Two-electron density-matrix bounds for the fulminate ion (CNO⁻) with N–O at 1.8 Å, (6e, 6o)

The model geometry is linear, with these bond lengths in Å: C–N 1.19; N–O 1.24. From there N–O is set to 1.8 Å, the pieces moving rigidly. H is the Coulomb Hamiltonian of 6 electrons in the 6 natural orbitals of a ¹A₁ CASSCF/STO-3G solution, with 8 inner orbitals (6 a₁, 1 b₁, 1 b₂) kept full. This finite model is defined by its integrals in double precision, and its lower bounds say nothing about the continuum.

Orbitals (C2v labels; main atomic weights):
1 (a₁): nonbonding σ; N 2p 38%, N 2s 23%, O 2p 19%
2 (b₁), 3 (b₂): π(C–N); N 2p 61%, C 2p 39%
4 (b₁), 5 (b₂): π*(C–N); C 2p 61%, N 2p 39%
6 (a₁): σ*(N–O); O 2p 78%, N 2p 16%

The determinant Φ with occupations |222000⟩ lies at −164.6776 hartree. E is H's lowest singlet eigenvalue, in millihartree (mEh) from there, and −E will be called the correlation energy. How closely does each positivity condition bound E, and what does it forbid?

Energy bounds are rounded outwards (lower ones down, upper ones up). The gaps and percentages that follow come from the printed numbers, and are rounded down where marked ≥.

⟨H⟩ is linear in the one- and two-electron density matrices (the moments), so its minimum under conditions that every state obeys is a lower bound, here certified in interval arithmetic. The minimizing moments are called the optimum. With annihilators a, occupations n = a†a and their total N, ⟨B†B⟩ ≥ 0 for any linear combination B of monomials aa (D), a†a† (Q) or a†a (G). For aaa (T1) or a†aa (T2), the three-electron terms cancel in ⟨B†B + BB†⟩ ≥ 0. The moments are spin-invariant, and obey the sum rules ⟨X(N − 6)⟩ = ⟨XS_z⟩ = 0 for X = 1 or a†a. So the 6 electrons form 6 singlet and 9 triplet pairs, as do the 6 holes. The 120 distinct moments fill blocks of these sizes.
operators | A₁ | A₂ | B₁ | B₂
D, Q, spin 0 | 9 | 4 | 4 | 4
D, Q, spin 1 | 3 | 4 | 4 | 4
G, spin 0 | 12 | 8 | 8 | 8
G, spin 1 | 12 | 8 | 8 | 8
T1, spin 1/2 | 18 | 16 | 18 | 18
T1, spin 3/2 | 4 | 8 | 4 | 4
T2, spin 1/2 | 56 | 48 | 56 | 56
T2, spin 3/2 | 22 | 24 | 22 | 22

H couples Φ by V = 256 mEh to a function with occupations |211110⟩ that lies Δ = 1193 above it, so those two alone reach about Δ/2 − √(V² + Δ²/4) = −53. Full CI (55 ¹A₁ functions) gives a state Ψ with the leading weights |222000⟩ 0.915, |211110⟩ 0.024, |202200⟩ 0.020, |220020⟩ 0.020, |022002⟩ 0.011, |112101⟩ 0.0028 and occupations 1.969, 1.927, 1.927, 0.073, 0.073, 0.029. Ψ proves E ≤ −116.018 and is numerically exact, so a lower bound's gap to that is its own slack. Among cheaper upper bounds, CISD (19 functions) gives −107.5, CISDT (36 functions) gives −110.1 and CISDTQ (51 functions) gives −115.68.

In the ladder, Pauli caps each spin orbital at one electron. An eigenvalue is the least value of a condition's mean square over B with coefficients of norm 1, and the last column has those below −10⁻⁵ of the next two conditions, at each optimum.
conditions | E ≥ | gap | gap over −E | seconds | eigenvalues
D | −1158 | 1041.982 | 898% | 0.04 | Q −1.9, G −4.1
D+Pauli | −918 | 801.982 | 691% | 0.04 | Q −1.0, G −2.4
DQ | −533 | 416.982 | 359% | 0.06 | G −1.3, T1 −0.32
DG | −129.16 | 13.142 | 11% | 0.1 | Q −0.049, T1 −0.047
DQG | −123.99 | 7.972 | 6.9% | 0.1 | T1 −0.0069, T2 −0.0090
DQG+T1 | −119.60 | 3.582 | 3.1% | 0.2 | T2 −0.0028
DQG+T2 | −117.278 | 1.260 | 1.1% | 0.6 | –
DQG+T1+T2 | −117.278 | 1.260 | 1.1% | 0.7 | –

D alone lets orbital 1 [nonbonding σ] hold 2.84 electrons, and Pauli closes 23% of the D gap.

The D+Pauli optimum violates Q, for example on orbital 1 [nonbonding σ]. For B = a†₁↑a†₁↓, B†B = (1−n₁↑)(1−n₁↓) = 1 − n₁↑ − n₁↓ + n₁↑n₁↓ has the mean 0.012 in Ψ, but −0.959 in that optimum. In all, Q closes 48% of the D+Pauli gap. Imposing this inequality alone gives E ≥ −716, or 52% of the gain from Q.

The DQ optimum violates G, for example on orbitals 1 [nonbonding σ], 2, 3 [π(C–N)], 4, 5 [π*(C–N)] and 6 [σ*(N–O)]. Take B₁ = a†₄↓a₂↓, B₂ = a†₅↓a₃↓ and B₃ = a†₁↑a₆↑.
rounded mean of | Ψ | DQ
B₁†B₁ = n₂↓(1−n₄↓) = n₂↓ − n₂↓n₄↓ | 0.961 | 0.838
B₂†B₂ = n₃↓(1−n₅↓) = n₃↓ − n₃↓n₅↓ | 0.961 | 0.838
B₃†B₃ = (1−n₁↑)n₆↑ = n₆↑ − n₁↑n₆↑ | 0.014 | 0.153
B₁†B₂ = a†₂↓a₄↓a†₅↓a₃↓ = −a†₂↓a†₅↓a₄↓a₃↓ | 0.027 | 0.005
B₁†B₃ = a†₂↓a₄↓a†₁↑a₆↑ = −a†₁↑a†₂↓a₆↑a₄↓ | −0.031 | −0.414
B₂†B₃ = a†₃↓a₅↓a†₁↑a₆↑ = −a†₁↑a†₃↓a₆↑a₅↓ | −0.031 | −0.414
For B = B₁ + B₂ + 2B₃, the last column gives ⟨B†B⟩ = 0.838 + 0.838 + 4×0.153 + 2×0.005 − 4×0.414 − 4×0.414 = −1.014, against 1.784 in Ψ. In all, G closes 98% of the DQ gap. Imposing this 3×3 block alone gives E ≥ −511, or 5.4% of the gain from G.

The DG optimum violates Q, for example on orbitals 1 [nonbonding σ], 2 [π(C–N)] and 4 [π*(C–N)]. Take B₁ = a†₄↑a†₄↓, B₂ = a†₂↑a†₂↓ and B₃ = a†₁↑a†₁↓.
rounded mean of | Ψ | DG
B₁†B₁ = (1−n₄↑)(1−n₄↓) = 1 − n₄↑ − n₄↓ + n₄↑n₄↓ | 0.949 | 0.947
B₂†B₂ = (1−n₂↑)(1−n₂↓) = 1 − n₂↑ − n₂↓ + n₂↑n₂↓ | 0.022 | 0.026
B₃†B₃ = (1−n₁↑)(1−n₁↓) = 1 − n₁↑ − n₁↓ + n₁↑n₁↓ | 0.012 | 0.018
B₁†B₂ = a₄↓a₄↑a†₂↑a†₂↓ = a†₂↑a†₂↓a₄↓a₄↑ | −0.141 | −0.159
B₁†B₃ = a₄↓a₄↑a†₁↑a†₁↓ = a†₁↑a†₁↓a₄↓a₄↑ | −0.016 | −0.069
B₂†B₃ = a₂↓a₂↑a†₁↑a†₁↓ = a†₁↑a†₁↓a₂↓a₂↑ | 0.003 | −0.011
For B = B₁ + 4B₂ + 3B₃, the last column gives ⟨B†B⟩ = 0.947 + 16×0.026 + 9×0.018 − 8×0.159 − 6×0.069 − 24×0.011 = −0.425, against 0.257 in Ψ. In all, Q closes 39% of the DG gap. Imposing this 3×3 block alone gives E ≥ −128.57, or 11% of the gain from Q. All of Q on these 3 orbitals gives E ≥ −128.41, or 15% of that gain.

The DQG optimum violates T1, for example on orbitals 1 [nonbonding σ], 2 [π(C–N)], 4 [π*(C–N)] and 6 [σ*(N–O)]. Take B₁ = a₄↑a₁↓a₁↑ and B₂ = a₆↑a₂↑a₁↓ (braces are anticommutators).
rounded mean of | Ψ | DQG
{B₁†, B₁} = n₁↑n₁↓n₄↑ + (1−n₁↑)(1−n₁↓)(1−n₄↑) = 1 − n₁↑ − n₁↓ − n₄↑ + n₁↑n₁↓ + n₁↑n₄↑ + n₁↓n₄↑ | 0.0456 | 0.0493
{B₂†, B₂} = n₁↓n₂↑n₆↑ + (1−n₁↓)(1−n₂↑)(1−n₆↑) | 0.0030 | 0.0006
{B₁†, B₂} = −[n₁↓ + (1−n₁↓)]a†₁↑a†₄↑a₆↑a₂↑ = −a†₁↑a†₄↑a₆↑a₂↑ | 0.0109 | 0.0133
In the last column the cross term's size exceeds the Cauchy–Schwarz limit √(0.0493×0.0006) = 0.0054. For B = B₁ − 3B₂, ⟨B†B + BB†⟩ = 0.0493 + 9×0.0006 − 6×0.0133 = −0.0251, against 0.0072 in Ψ. In all, T1 closes 55% of the DQG gap. Imposing this 2×2 block alone gives E ≥ −123.68, or 7.1% of the gain from T1. All of T1 on these 4 orbitals gives E ≥ −122.25, or 40% of that gain.

The DQG optimum violates T2, for example on orbitals 1 [nonbonding σ], 2 [π(C–N)], 4 [π*(C–N)] and 6 [σ*(N–O)]. Take B₁ = a†₆↓a₄↓a₁↑ and B₂ = a†₁↓a₂↓a₁↑.
rounded mean of | Ψ | DQG
{B₁†, B₁} = n₁↑n₄↓(1−n₆↓) + (1−n₁↑)(1−n₄↓)n₆↓ = n₆↓ + n₁↑n₄↓ − n₁↑n₆↓ − n₄↓n₆↓ | 0.0468 | 0.0481
{B₂†, B₂} = n₁↑(1−n₁↓)n₂↓ + (1−n₁↑)n₁↓(1−n₂↓) | 0.0044 | 0.0005
{B₁†, B₂} = [n₁↑ + (1−n₁↑)]a†₁↓a†₄↓a₆↓a₂↓ = a†₁↓a†₄↓a₆↓a₂↓ | −0.0109 | −0.0133
In the last column the cross term's size exceeds the Cauchy–Schwarz limit √(0.0481×0.0005) = 0.0049. For B = B₁ + 3B₂, ⟨B†B + BB†⟩ = 0.0481 + 9×0.0005 − 6×0.0133 = −0.0272, against 0.0210 in Ψ. In all, T2 closes 84% of the DQG gap. Imposing this 2×2 block alone gives E ≥ −123.58, or 6.1% of the gain from T2. All of T2 on these 4 orbitals gives E ≥ −121.96, or 30% of that gain.

The DQG+T1 optimum violates T2, for example on orbitals 2, 3 [π(C–N)], 4, 5 [π*(C–N)] and 6 [σ*(N–O)]. Take B₁ = a†₃↓a₅↑a₂↑, B₂ = a†₅↓a₅↑a₄↑ and B₃ = a†₆↓a₆↑a₄↑, with {B₁†, B₃} = 0.
rounded mean of | Ψ | DQG+T1
{B₁†, B₁} = n₂↑(1−n₃↓)n₅↑ + (1−n₂↑)n₃↓(1−n₅↑) = n₃↓ − n₂↑n₃↓ + n₂↑n₅↑ − n₃↓n₅↑ | 0.04184 | 0.04661
{B₂†, B₂} = n₄↑n₅↑(1−n₅↓) + (1−n₄↑)(1−n₅↑)n₅↓ | 0.00839 | 0.00891
{B₃†, B₃} = n₄↑n₆↑(1−n₆↓) + (1−n₄↑)(1−n₆↑)n₆↓ | 0.00171 | 0.00180
{B₁†, B₂} = [n₅↑ + (1−n₅↑)]a†₂↑a†₅↓a₄↑a₃↓ = a†₂↑a†₅↓a₄↑a₃↓ | −0.01696 | −0.01889
{B₂†, B₃} = [n₄↑ + (1−n₄↑)]a†₅↑a†₆↓a₆↑a₅↓ = a†₅↑a†₆↓a₆↑a₅↓ | −0.00134 | −0.00179
For B = 2B₁ + 5B₂ + 4B₃, the last column gives ⟨B†B + BB†⟩ = 4×0.04661 + 25×0.00891 + 16×0.00180 − 20×0.01889 − 40×0.00179 = −0.01141, against 0.01167 in Ψ. In all, T2 closes 65% of the DQG+T1 gap. Imposing this 3×3 block alone gives E ≥ −119.51, or 3.9% of the gain from T2. All of T2 on these 5 orbitals gives E ≥ −119.19, or 18% of that gain.

The optima's moments, here and above, are uncertified. In this selection, n with no arrow counts both spins, and S is an orbital's spin.
rounded mean of | Ψ | DQG+T1+T2 | DQG+T1 | DQG | DQ
n₁ | 1.969 | 1.969 | 1.968 | 1.965 | 1.694
n₂, n₃ | 1.927 | 1.924 | 1.921 | 1.918 | 1.675
n₄, n₅ | 0.073 | 0.077 | 0.080 | 0.082 | 0.325
n₆ | 0.029 | 0.030 | 0.031 | 0.035 | 0.306
a†₄↑a†₄↓a₂↓a₂↑ | −0.141 | −0.143 | −0.147 | −0.151 | −0.312
a†₆↑a†₆↓a₁↓a₁↑ | −0.107 | −0.107 | −0.108 | −0.120 | −0.165
a†₅↑a†₅↓a₂↓a₂↑ | −0.019 | −0.018 | −0.016 | −0.014 | −0.006
S₂·S₄ | −0.017 | −0.016 | −0.018 | −0.018 | −0.006
S₂·S₃ | −0.009 | −0.009 | −0.011 | −0.012 | 0.029

So −117.278 ≤ E ≤ −116.018. CISD provably holds at least 107.5/123.99 ≥ 86.7% of the correlation energy by DQG, and 107.5/117.278 ≥ 91.6% by DQG+T1+T2.